A massless particle in a cored logarithmic potential in one dimension: local-energy bounds for a nonlocal operator

In the continuum in one dimension (ħ = c = 1), H = |p| + V(r), where |p| = √(−∇²), r = |x| and V = 10 ln(1 + r²). Bound the lowest level E for even parity and odd parity. Gaps are relative to the kinetic energy.

Bounds are rounded outwards (lower ones down, upper ones up). Gaps come from the printed numbers.

Dividing out x turns the odd sector into the radial problem in D = 3 dimensions, and the even one has D = 1. The kernel of |p| is negative off the diagonal, so Barta's inequality survives: E ≥ inf L, with L = V + (|p|ψ)/ψ, for any positive ψ. Take ψ = z^h Q(z), with z = a²/(a² + r²), h = (D + 1)/2 and a polynomial Q. Since z^h is the Poisson kernel, |p| acts on it by a derivative in a, and further derivatives give |p|z^(h+j) = z^h Tⱼ(z)/a, with T₀ = 2hz − 1 and Tⱼ₊₁ = Tⱼ + [Tⱼ/2 − (1 − z)(hTⱼ + zTⱼ′)]/(h + j). For each number of terms, a is chosen anew and linear programs choose Q, which is rounded to integers, and interval arithmetic proves each infimum. The tables show L at a few radii, the Ritz upper bound from the same functions, and the gap between the two bounds.

For even parity, D = 1, and the recursion starts with T₀ = −1 + 2z, T₁ = −1/2 − 2z + 4z², T₂ = −3/8 − 3z/4 − 3z² + 6z³ and T₃ = −5/16 − z/2 − z² − 4z³ + 8z⁴.
- a = 0.5 and Q = 1 give L = V + (−2 + 4z) ≥ 1.79, tightest at r ≈ 0.28. This ψ has ⟨|p|⟩ = 1 and ⟨V⟩ ≈ 1.4426.
- a = 0.4 and Q = 19 − 6z give L = V + (−40 + 125z − 60z²)/Q ≥ 1.87, tightest at r ≈ 0.30.
- a = 1 and Q = 5 − 18z + 25z² give L = V + (−43 + 218z − 1176z² + 1200z³)/(8Q) ≥ 2.072, tightest at r = 0.
- a = 0.8 and Q = 13 − 57z + 440z² − 170z³ give L = V + (−3855 − 4200z − 55120z² + 132800z³ − 54400z⁴)/(32Q) ≥ 2.105, tightest at r ≈ 0 and 0.43.
- a = 1.2 and Q = 11 + 196z − 356z² + 1872z³ − 2028z⁴ + 2768z⁵ give L ≥ 2.1094, tightest at r = 0.
terms | L(0.04) | L(0.12) | L(0.2) | L(0.5) | L(1.2) | lower | upper | gap | lower bound's time
1 | 1.99 | 1.93 | 1.84 | 2.23 | 7.51 | 1.79 | 2.443 | 48% | 6 ms
2 | 1.93 | 1.93 | 1.91 | 2.21 | 7.39 | 1.87 | 2.237 | 27% | 0.2 s
3 | 2.073 | 2.077 | 2.083 | 2.102 | 4.215 | 2.072 | 2.1145 | 3.1% | 0.2 s
4 | 2.1056 | 2.1077 | 2.1095 | 2.1070 | 2.1341 | 2.105 | 2.10968 | 0.35% | 0.2 s
6 | 2.10948 | 2.10950 | 2.10953 | 2.10956 | 2.11174 | 2.1094 | 2.109585 | 0.014% | 0.4 s
With up to eight terms Ritz reaches 2.109585, which leaves a gap of 0.014% of the kinetic energy, itself about 1.35.

For odd parity, D = 3, and the recursion starts with T₀ = −1 + 4z, T₁ = −1/4 − 2z + 6z², T₂ = −1/8 − z/2 − 3z² + 8z³ and T₃ = −5/64 − z/4 − 3z²/4 − 4z³ + 10z⁴.
- a = 0.6 and Q = 1 give L = V + (−5 + 20z)/3 ≥ 4.43, tightest at r ≈ 0.41. This ψ has ⟨|p|⟩ = 5/2 and ⟨V⟩ ≈ 2.6032.
- a = 0.8 and Q = 1 + 116z give L = V + (−75 − 570z + 1740z²)/(2Q) ≥ 4.57, tightest at r ≈ 0.33.
- a = 1 and Q = 5 − 23z + 36z² give L = V + (−15 + 192z − 984z² + 1152z³)/(4Q) ≥ 4.778, tightest at r ≈ 0.32.
- a = 1.2 and Q = 69 − 600z + 2492z² − 3876z³ + 3013z⁴ + 2174z⁵ give L ≥ 4.79931, tightest at r ≈ 0.34 and 0.77.
- With four terms the search removed under 15% of the error, so no bound is listed.
terms | L(0.08) | L(0.25) | L(0.5) | L(1) | L(2.5) | lower | upper | gap | lower bound's time
1 | 4.95 | 4.62 | 4.50 | 7.03 | 18.51 | 4.43 | 5.104 | 22% | 6 ms
2 | 4.67 | 4.59 | 4.69 | 6.58 | 15.01 | 4.57 | 4.818 | 8.1% | 0.1 s
3 | 4.790 | 4.780 | 4.790 | 4.831 | 19.39 | 4.778 | 4.8048 | 0.88% | 0.2 s
6 | 4.79973 | 4.79939 | 4.79950 | 4.80271 | 9.172 | 4.79931 | 4.799637 | 0.011% | 0.4 s
With up to eight terms Ritz reaches 4.799637, which leaves a gap of 0.011% of the kinetic energy, itself about 3.05.

The step from even parity to odd parity is between 2.68972 and 2.69024.